Counting the levels of a Coulomb-plus-square-root potential for bottomonium

In the continuum in three dimensions, H = −0.2∇² + V(r), in GeV and GeV⁻¹, for two quarks of mass 5, with V(r) = −0.2/r + 0.7√r. For E = 2.1, 1.9 and 1.6, limit the number N(ℓ) of levels below E with angular momentum ℓ, and the total Σ(2ℓ + 1)N(ℓ).

Limits and their constants are rounded outwards to the digits shown (lower ones down, upper ones up), before being turned into whole counts. The tables' limits and the percentages come from the printed numbers.

In t = ln r, N(ℓ) counts the levels of −d²/dt² − q below −λ², where λ = ℓ + ½ and q = r²(E − V)/0.2. At E = 2.1, q = r + 10.5r² − 3.5r^(5/2), which peaks at r ≈ 5.9 and vanishes at 9.19. As q ≤ 75.49 ≤ 9.5², only ℓ ≤ 8 can count (Hardy). Each nodal interval needs its own share of ∫q₊^p dt, where q₊ = max(q, 0) (Bargmann for p = 1, otherwise Glaser–Martin–Grosse–Thirring):
∫q₊ dt ≈ 94.144, times 1/2, gives N ≤ 47.08/λ
∫q₊² dt ≈ 4788.7, times 3/16, gives N ≤ 897.9/λ³
∫q₊⁴ dt ≈ 1.8843×10⁷, times 945/8192, gives N ≤ 2174000/λ⁷
∫√q₊ dt ≈ 17.028, times 2/π, gives N ≤ 10.85, as V is monotonic (Calogero–Cohn)
Solvable wells in t, with y ∝ r^b, give both limits. Morse's c + A(2y − y²) has ⌈(√A − √(λ² − c))/|b| − ½⌉ levels. Pöschl and Teller's c + Ay/(1 + y)² has ⌈(√(A + b²/4) − 2√(λ² − c))/b − ½⌉ levels. A negative count means none. Interval arithmetic proves:
(a) Aimed at ℓ = 6, y = (r/5.9)^(3/2) allows q ≥ −10.1 + 85(2y − y²), so N ≥ ⌈5.646 − 2√(λ² + 10.1)/3⌉.
(b) Aimed at ℓ = 0, y = (r/5.6)^(3/2) allows q ≥ −1.47 + 65(2y − y²), so N ≥ ⌈4.8748 − 2√(λ² + 1.47)/3⌉.
(c) Aimed at ℓ = 6, y = (r/5.5)⁴ allows q ≤ 27.81 + 204y/(1 + y)², so N ≤ ⌈3.106 − √(λ² − 27.81)/2⌉ for λ² > 27.81.
(d) Aimed at ℓ = 0, y = (r/5.9)^(5/4) allows q ≤ 0.01 + 77(2y − y²), so N ≤ ⌈6.520 − 4√(λ² − 0.01)/5⌉.
The table has the three integral limits that depend on λ, which are to be rounded down, and the lettered ones, which are to be rounded up. Then come the range that all the limits prove, Calogero and Cohn's included, and the true N from a validated node count.
ℓ | p=1 | p=2 | p=4 | (a) | (b) | (c) | (d) | proved | N
0 | 94.2 | 7190 | 279000000 | 3.50 | 4.0004 | none | 6.13 | 5–7 | 5
1 | 31.4 | 267 | 128000 | 3.30 | 3.58 | none | 5.33 | 4–6 | 4
2 | 18.9 | 57.5 | 3570 | 2.95 | 3.02 | none | 4.53 | 4–5 | 4
3 | 13.5 | 20.95 | 338 | 2.49 | 2.40 | none | 3.73 | 3–4 | 3
4 | 10.5 | 9.86 | 58.2 | 1.97 | 1.76 | none | 2.93 | 2–3 | 3
5 | 8.56 | 5.40 | 14.3 | 1.41 | 1.12 | 2.33 | 2.13 | 2–3 | 2
6 | 7.25 | 3.27 | 4.44 | 0.82 | 0.46 | 1.21 | 1.33 | 1–2 | 1
7 | 6.28 | 2.13 | 1.63 | 0.21 | −0.20 | 0.44 | 0.53 | 1 | 1
8 | 5.54 | 1.47 | 0.68 | −0.41 | −0.85 | −0.22 | −0.27 | 0 | 0
The total, 135, is bracketed by 5 + 12 + 20 + 21 + 18 + 22 + 13 + 15 = 126 and 7 + 18 + 25 + 28 + 27 + 33 + 26 + 15 = 179. For ℓ ≤ 8, Bargmann alone allows 812, and all the integrals 350. Numerically, as λ rises from ½, N drops at λ ≈ 1.411, 3.079, 4.716, 6.323 and 7.905. These have Σλ ≈ 23.434 and Σλ³ ≈ 883.66, which are 50% and 98% of their Lieb–Thirring limits, 47.08 and 897.9.

At E = 1.9, q = r + 9.5r² − 3.5r^(5/2), which peaks at r ≈ 4.8 and vanishes at 7.57. As q ≤ 47.01 ≤ 7.5², only ℓ ≤ 6 can count. The integrals are about 59.035, 1866.6, 2847000 and 13.608, so N ≤ 29.52/λ, 350.0/λ³, 328500/λ⁷ and 8.67.
(a) Aimed at ℓ = 0, y = (r/4.8)^(3/2) allows q ≥ −2.16 + 48(2y − y²), so N ≥ ⌈4.118 − 2√(λ² + 2.16)/3⌉.
(b) Aimed at ℓ = 0, y = (r/4.8)^(5/4) allows q ≤ 0.02 + 47(2y − y²), so N ≤ ⌈4.985 − 4√(λ² − 0.02)/5⌉.
ℓ | p=1 | p=2 | p=4 | (a) | (b) | proved | N
0 | 59.1 | 2800 | 42100000 | 3.08 | 4.61 | 4–5 | 4
1 | 19.7 | 104 | 19300 | 2.71 | 3.80 | 3–4 | 3
2 | 11.9 | 22.4 | 539 | 2.18 | 2.99 | 3 | 3
3 | 8.44 | 8.17 | 51.1 | 1.58 | 2.19 | 2–3 | 2
4 | 6.56 | 3.85 | 8.80 | 0.96 | 1.39 | 1–2 | 1
5 | 5.37 | 2.11 | 2.16 | 0.32 | 0.59 | 1 | 1
6 | 4.55 | 1.28 | 0.68 | −0.33 | −0.21 | 0 | 0
The total, 62, is bracketed by 4 + 9 + 15 + 14 + 9 + 11 = 62 and 5 + 12 + 15 + 21 + 18 + 11 = 82.

At E = 1.6, q = r + 8r² − 3.5r^(5/2), which peaks at r ≈ 3.5 and vanishes at 5.47. As q ≤ 21.3 ≤ 5.5², only ℓ ≤ 4 can count. The integrals are about 27.183, 387.63, 121130 and 9.4118, so N ≤ 13.60/λ, 72.69/λ³, 13980/λ⁷ and 5.992.
(a) Aimed at ℓ = 3, y = (r/3.5)^(3/2) allows q ≥ −2.84 + 24(2y − y²), so N ≥ ⌈2.765 − 2√(λ² + 2.84)/3⌉.
(b) Aimed at ℓ = 0, y = (r/3.3)^(3/2) allows q ≥ −0.19 + 18(2y − y²), so N ≥ ⌈2.328 − 2√(λ² + 0.19)/3⌉.
(c) Aimed at ℓ = 3, y = (r/3.5)^(5/4) allows q ≤ 0.31 + 21(2y − y²), so N ≤ ⌈3.167 − 4√(λ² − 0.31)/5⌉ for λ² > 0.31.
(d) Aimed at ℓ = 0, y = (r/3.3)^(5/4) allows q ≤ 0.01 + 22(2y − y²), so N ≤ ⌈3.253 − 4√(λ² − 0.01)/5⌉.
ℓ | p=1 | p=2 | p=4 | (a) | (b) | (c) | (d) | proved | N
0 | 27.2 | 582 | 1790000 | 1.59 | 1.88 | none | 2.87 | 2–3 | 3
1 | 9.07 | 21.6 | 819 | 1.26 | 1.28 | 2.06 | 2.06 | 2–3 | 2
2 | 5.44 | 4.66 | 22.91 | 0.75 | 0.63 | 1.22 | 1.26 | 1–2 | 1
3 | 3.89 | 1.70 | 2.18 | 0.17 | −0.03 | 0.41 | 0.46 | 1 | 1
4 | 3.03 | 0.80 | 0.38 | −0.44 | −0.69 | −0.40 | −0.34 | 0 | 0
The total, 21, is bracketed by 2 + 6 + 5 + 7 = 20 and 3 + 9 + 10 + 7 = 29.